Free energy of a four-state model with exclusions on the square lattice

Each site of the infinite square lattice is in one of the states a, b, c, d. Nearest neighbours may not form the pairs ad, bb, bc or cc, in either order. The states have activities (1, 1, 2, 2). Bound κ = lim Z^(1/N), where Z sums these weights on a rectangle of N sites with free boundaries. The free energy per site is −kT ln κ.

Bounds are rounded outwards (lower ones down, upper ones up), and the gaps between them come from the printed numbers.

Let λₙ and μₙ be the growth factors of Z per row on an open strip and on a cylinder, with rows of n sites. Building Z column by column instead uses a matrix S that is symmetric, because the weights are mirror symmetric. Rayleigh's principle for S, with half of a strip as trial vector, gives κ^(n−m) ≥ λₙ/λₘ for odd m < n, and tr Sⁿ gives κⁿ ≤ μₙ for even n (Calkin–Wilf).

Each growth factor is the top eigenvalue of a transfer matrix T. Rows equivalent under spatial symmetry form one class, as do those joined by a slash, which continue alike. Entry (i, j) sums the weights of all rows of class j that can follow one of class i. Rows that are forbidden, or that nothing can follow, are left out.

Strip of 1, on a, b/c, d: T = [1 3 0; 1 0 2; 0 3 2], so λ₁ = 4.
Strip of 2, on aa, ab/ac, bd/cd, dd: T = [1 6 0 0; 1 3 6 0; 0 3 6 4; 0 0 12 4] has the characteristic factor x³ − 14x² − 5x + 216, so λ₂ ≈ 13.127. Closing it changes nothing, so μ₂ = λ₂.
Strip of 3, on aaa, aab/aac, aba/aca, abd/acd, bab/bac/cac, bdb/bdc/cdc, bdd/cdd, dbd/dcd, ddd: T = [1 6 3 0 9 0 0 0 0; 1 3 3 6 0 0 0 0 0; 1 6 0 0 9 18 0 0 0; 0 3 0 0 9 18 12 0 0; 1 0 3 12 0 0 0 12 0; 0 0 3 12 0 0 0 12 8; 0 0 0 6 0 0 12 12 8; 0 0 0 0 9 18 24 0 8; 0 0 0 0 0 18 24 12 8] maps (6, 5, 17, 25, 20, 29, 34, 43, 51) to (267, 222, 738, 1125, 873, 1275, 1482, 1926, 2262), so 738/17 ≤ λ₃ ≤ 1125/25. Numerically, λ₃ ≈ 44.196.
Cylinder of 3, on aaa, aab/aac, bdd/cdd, ddd: T = [1 9 0 0; 1 6 0 0; 0 0 24 8; 0 0 36 8] has the characteristic factor x² − 32x − 96, so μ₃ = 16 + 4√22 ≈ 34.762.
Strip of 4, on aaaa, aaab/aaac, aaba/aaca, aabd/aacd, abab/abac/acab/acac, abdb/abdc/acdb/acdc, abdd/acdd, baab/baac/caac, babd/bacd/cabd/cacd, bdbd/bdcd/cdbd/cdcd, bddb/bddc/cddc, bddd/cddd, dbdd/dcdd, dddd: T = [1 6 6 0 18 0 0 9 0 0 0 0 0 0; 1 3 6 6 9 0 0 0 18 0 0 0 0 0; 1 6 3 0 9 18 0 9 0 0 0 0 0 0; 0 3 0 0 9 18 12 9 0 0 0 0 0 0; 1 3 3 6 9 18 0 0 18 36 0 0 0 0; 0 0 3 6 9 18 0 0 18 36 0 24 0 0; 0 0 0 6 0 0 0 0 18 36 36 24 0 0; 1 0 6 12 0 0 0 0 0 0 0 0 0 0; 0 3 0 0 9 18 12 0 18 36 0 0 24 0; 0 0 0 0 9 18 12 0 18 36 0 24 24 16; 0 0 0 0 0 0 24 0 0 0 0 0 48 16; 0 0 0 0 0 18 12 0 0 36 0 24 48 16; 0 0 0 0 0 0 0 0 18 36 36 48 24 16; 0 0 0 0 0 0 0 0 0 72 36 48 48 16] maps (11, 21, 19, 27, 75, 106, 115, 3, 116, 175, 114, 190, 207, 268) to (1628, 3113, 2804, 4053, 11264, 15750, 17214, 449, 17382, 26167, 16984, 28372, 30868, 40048), so 2804/19 ≤ λ₄ ≤ 11264/75. Numerically, λ₄ ≈ 149.34.
Cylinder of 4, on aaaa, aaab/aaac, abab/abac/acac, abdb/abdc/acdc, bdbd/bdcd/cdcd, bddd/cddd, dddd: T = [1 12 18 0 0 0 0; 1 9 9 18 0 0 0; 1 6 9 36 36 0 0; 0 3 9 36 36 24 0; 0 0 9 36 36 48 16; 0 0 0 18 36 72 16; 0 0 0 0 72 96 16] maps (7, 12, 45, 63, 96, 103, 138) to (961, 1654, 6208, 8637, 13281, 14214, 19008), so 8637/63 ≤ μ₄ ≤ 13281/96. Numerically, μ₄ ≈ 137.95.

Each eigenvalue lies between a Rayleigh quotient and the largest ratio (Tv)ᵢ/vᵢ of a positive vector (Collatz–Wielandt), and what follows uses those enclosures unrounded, or the exact values. The table takes the best m, and gives the least gap so far in ln κ over the estimated entropy, Δ ≈ 0.63 per site. The time at n = 5 includes finding μ₅.
n | m | κ ≥ | κ ≤ | gap/Δ | time
2 | 1 | 3.2818 | 3.6232 | 16% | <0.01 s
3 | 1 | 3.3239 | – | 14% | <0.01 s
4 | 3 | 3.3791 | 3.4272 | 2.2% | <0.01 s
5 | 3 | 3.3802 | – | 2.2% | 0.02 s
6 | 5 | 3.3819 | 3.3979 | 0.75% | 0.07 s
7 | 5 | 3.3820 | – | 0.74% | 0.07 s
8 | 7 | 3.3821 | 3.3890 | 0.32% | 2 s
9 | 7 | 3.3821 | – | 0.32% | 2 s

Parity matters here: μ₃^(1/3) = 3.264 is below κ.

Altogether 3.3821 ≤ κ ≤ 3.3890, so 1.2184 ≤ ln κ ≤ 1.2206. With all weights raised to the powers 1 ∓ 0.2, μ₈ gives κ ≤ 3.0137 and κ ≤ 3.8277. As ln κ is convex in that power, chords to κ ≥ 3.3821 bound its slope, the mean log weight per site: 0.576 ≤ ⟨ln w⟩ ≤ 0.619. So the entropy has 0.599 ≤ ln κ − ⟨ln w⟩ ≤ 0.645.